Ground-state positivity for a cluster–Ising model on an open chain of three sites

Each site has a spin ½ with Pauli matrices X, Y, Z, and a string is a product of these. Without a trial state, bound ⟨O⟩ from below in every ground state, for
  (a) H = −X₁Z₂ − Z₁X₂Z₃ − Z₂X₃ − X₁X₂ − X₂X₃
    O = Z₂X₃
  (b) H = −2X₁Z₂ − 2Z₁X₂Z₃ − 2Z₂X₃ + Z₁Z₂ + Z₂Z₃
    O = Z₂X₃
  (c) H = −X₁Z₂ − Z₁X₂Z₃ − Z₂X₃ − 3X₁X₂ − 3X₂X₃
    O = X₁Z₂
  (d) H = −X₁Z₂ − Z₁X₂Z₃ − Z₂X₃ − 2Z₁Z₂ − 2Z₂Z₃
    O = X₁Z₂

Lower bounds are rounded down. Percentages come from the rounded numbers as printed.

(a) No operator A can lower a ground state's energy E₀, so ⟨A†[H, A]⟩ = ⟨A†(H − E₀)A⟩ ≥ 0. Write Re for the Hermitian part. Squares have nonnegative means in any state. Take
  A₁ = 7X₂ + 5iX₁Y₂
    [H, A₁] = −14iX₁Y₂ − 10X₂ − 14iY₂X₃ − 10X₁X₂X₃ + 10Z₂ + 10X₁Z₂X₃
    Re(A₁†[H, A₁]) = −140 + 148X₁Z₂ + 148Z₂X₃ − 140X₁X₃ + 50X₁X₂ + 50X₂X₃
  A₂ = X₁X₂Y₃ + iX₂Z₃
    [H, A₂] = −2iY₂Y₃ + 2X₁Y₂Z₃ − 2Y₃ − 2iX₁Z₃
    Re(A₂†[H, A₂]) = 4X₁Z₂ − 4Z₂X₃ − 4X₁X₂ + 4X₂X₃
  A₃ = Z₃ − 9iZ₂Y₃ + 8X₁Z₂Z₃
    [H, A₃] = 16iX₁Y₃ − 18Z₃ + 2iZ₂Y₃ + 18X₁Y₂Y₃ + 16iY₂Z₃ + 2iX₂Y₃
    Re(A₃†[H, A₃]) = −36 − 288X₁Z₂ + 32X₁X₃ + 292Z₂X₃ + 290X₁X₂ − 286X₂X₃
  A₄ = 6 − 7X₁X₂ − X₂X₃ − 6iY₂
    A₄†A₄ = 122 − 84X₁X₂ − 12X₂X₃ + 14X₁X₃ − 84X₁Z₂ − 12Z₂X₃
Let W = 5Re(A₁†[H, A₁]) + 1457Re(A₂†[H, A₂]) + 21Re(A₃†[H, A₃]) + 6A₄†A₄, and compare it with O term by term:
operator | coefficient in W | in 972·O
Z₂X₃ | 5·148 + 1457·(−4) + 21·292 + 6·(−12) = 972 | 972
X₁Z₂ | 5·148 + 1457·4 + 21·(−288) + 6·(−84) = 16 | 0
X₁X₃ | 5·(−140) + 21·32 + 6·14 = 56 | 0
X₁X₂ | 5·50 + 1457·(−4) + 21·290 + 6·(−84) = 8 | 0
X₂X₃ | 5·50 + 1457·4 + 21·(−286) + 6·(−12) = 0 | 0
1 | 5·(−140) + 21·(−36) + 6·122 = −724 | 0
So 972·O = W + 724 − 16X₁Z₂ − 56X₁X₃ − 8X₁X₂. As ⟨W⟩ ≥ 0 and no string's mean exceeds 1 in size, ⟨O⟩ ≥ (724 − 16 − 56 − 8)/972 = 161/243 ≥ 0.6625.

Numerically (uncertified) the mean is 0.832, of which the bound proves 80%.

(b) Take
  A₁ = 7Z₃ − 6iZ₂Y₃
    [H, A₁] = 28iZ₂Y₃ − 24Z₃ − 12X₃
    Re(A₁†[H, A₁]) = −336 + 340Z₂X₃ − 72Z₂Z₃
  A₂ = 4 + 9Z₂Z₃ − 8iY₃
    A₂†A₂ = 161 + 72Z₂Z₃ − 144Z₂X₃
Let W = Re(A₁†[H, A₁]) + A₂†A₂:
operator | in W | in 196·O
Z₂X₃ | 340 − 144 = 196 | 196
Z₂Z₃ | −72 + 72 = 0 | 0
1 | −336 + 161 = −175 | 0
So 196·O = W + 175. As ⟨W⟩ ≥ 0, ⟨O⟩ ≥ 25/28 ≥ 0.8928.

Numerically the mean is 0.968, of which the bound proves 92%.

(c) A commutator with H has mean 0 in any eigenstate. Take
  A₁ = 7Z₁ − 6iY₁Z₂ + 4Z₁Z₂X₃ − 7iY₁X₂
    [H, A₁] = 14iY₁Z₂ − 54Z₁ + 8iY₁X₃ + 24iZ₁Y₂ + 14X₁Z₃ + 22Y₁Y₂X₃ + 42iY₁X₂
    Re(A₁†[H, A₁]) = −756 + 622X₁Z₂ + 112X₁X₃ + 98Z₁X₂Z₃ − 418Z₂X₃ + 440X₁X₂ + 172X₂X₃ + 84Z₁Z₂Z₃ + 56Y₁Z₂Y₃
  A₂ = 3X₂ + iY₂X₃
    [H, A₂] = −6iX₁Y₂ − 2X₁X₂X₃ − 6iY₂X₃ − 2X₂ + 6X₁Z₂X₃ + 6Z₂
    Re(A₂†[H, A₂]) = −12 + 20X₁Z₂ − 12X₁X₃ + 20Z₂X₃ + 6X₁X₂ + 6X₂X₃
  A₃ = 7X₁Z₂ − 3X₁X₂ − Y₁Y₂Z₃ − 5iY₂ − 3iX₁Y₂X₃
    A₃†A₃ = 93 − 14Z₁X₂Z₃ − 70X₁X₂ − 42X₂X₃ − 6Z₁Z₂Z₃ − 30X₁Z₂ − 18Z₂X₃ + 30X₁X₃
  i[H, Y₂]/2 = −X₁X₂ + Z₁Z₂Z₃ − X₂X₃ + 3X₁Z₂ + 3Z₂X₃, whose mean is 0
  i[H, X₁Y₂X₃]/2 = −X₂X₃ − Y₁Z₂Y₃ − X₁X₂ + 3Z₂X₃ + 3X₁Z₂, whose mean is 0
Let W = Re(A₁†[H, A₁]) + 25Re(A₂†[H, A₂]) + 7A₃†A₃ − 40(i[H, Y₂]/2) + 56(i[H, X₁Y₂X₃]/2):
operator | in W | in 960·O
X₁Z₂ | 622 + 25·20 + 7·(−30) − 40·3 + 56·3 = 960 | 960
X₁X₃ | 112 + 25·(−12) + 7·30 = 22 | 0
Z₁X₂Z₃ | 98 + 7·(−14) = 0 | 0
Z₂X₃ | −418 + 25·20 + 7·(−18) − 40·3 + 56·3 = 4 | 0
X₁X₂ | 440 + 25·6 + 7·(−70) − 40·(−1) + 56·(−1) = 84 | 0
X₂X₃ | 172 + 25·6 + 7·(−42) − 40·(−1) + 56·(−1) = 12 | 0
Z₁Z₂Z₃ | 84 + 7·(−6) − 40 = 2 | 0
Y₁Z₂Y₃ | 56 + 56·(−1) = 0 | 0
1 | −756 + 25·(−12) + 7·93 = −405 | 0
So 960·O = W + 405 − 22X₁X₃ − 4Z₂X₃ − 84X₁X₂ − 12X₂X₃ − 2Z₁Z₂Z₃. Thus ⟨O⟩ ≥ (405 − 22 − 4 − 84 − 12 − 2)/960 = 281/960 ≥ 0.2927.

Numerically the mean is 0.447, of which the bound proves 65%.

(d) Take
  A₁ = 2Z₁ − iY₁Z₂
    [H, A₁] = 4iY₁Z₂ − 2Z₁ + 4X₁
    Re(A₁†[H, A₁]) = −8 + 10X₁Z₂ + 4Z₁Z₂
  A₂ = 2 − X₁Z₂ − 2Z₁Z₂
    A₂² = 9 − 4X₁Z₂ − 8Z₁Z₂
Let W = 2Re(A₁†[H, A₁]) + A₂²:
operator | in W | in 16·O
X₁Z₂ | 2·10 − 4 = 16 | 16
Z₁Z₂ | 2·4 − 8 = 0 | 0
1 | 2·(−8) + 9 = −7 | 0
So 16·O = W + 7. Thus ⟨O⟩ ≥ 7/16 = 0.4375.

Numerically the mean is 0.600, of which the bound proves 73%.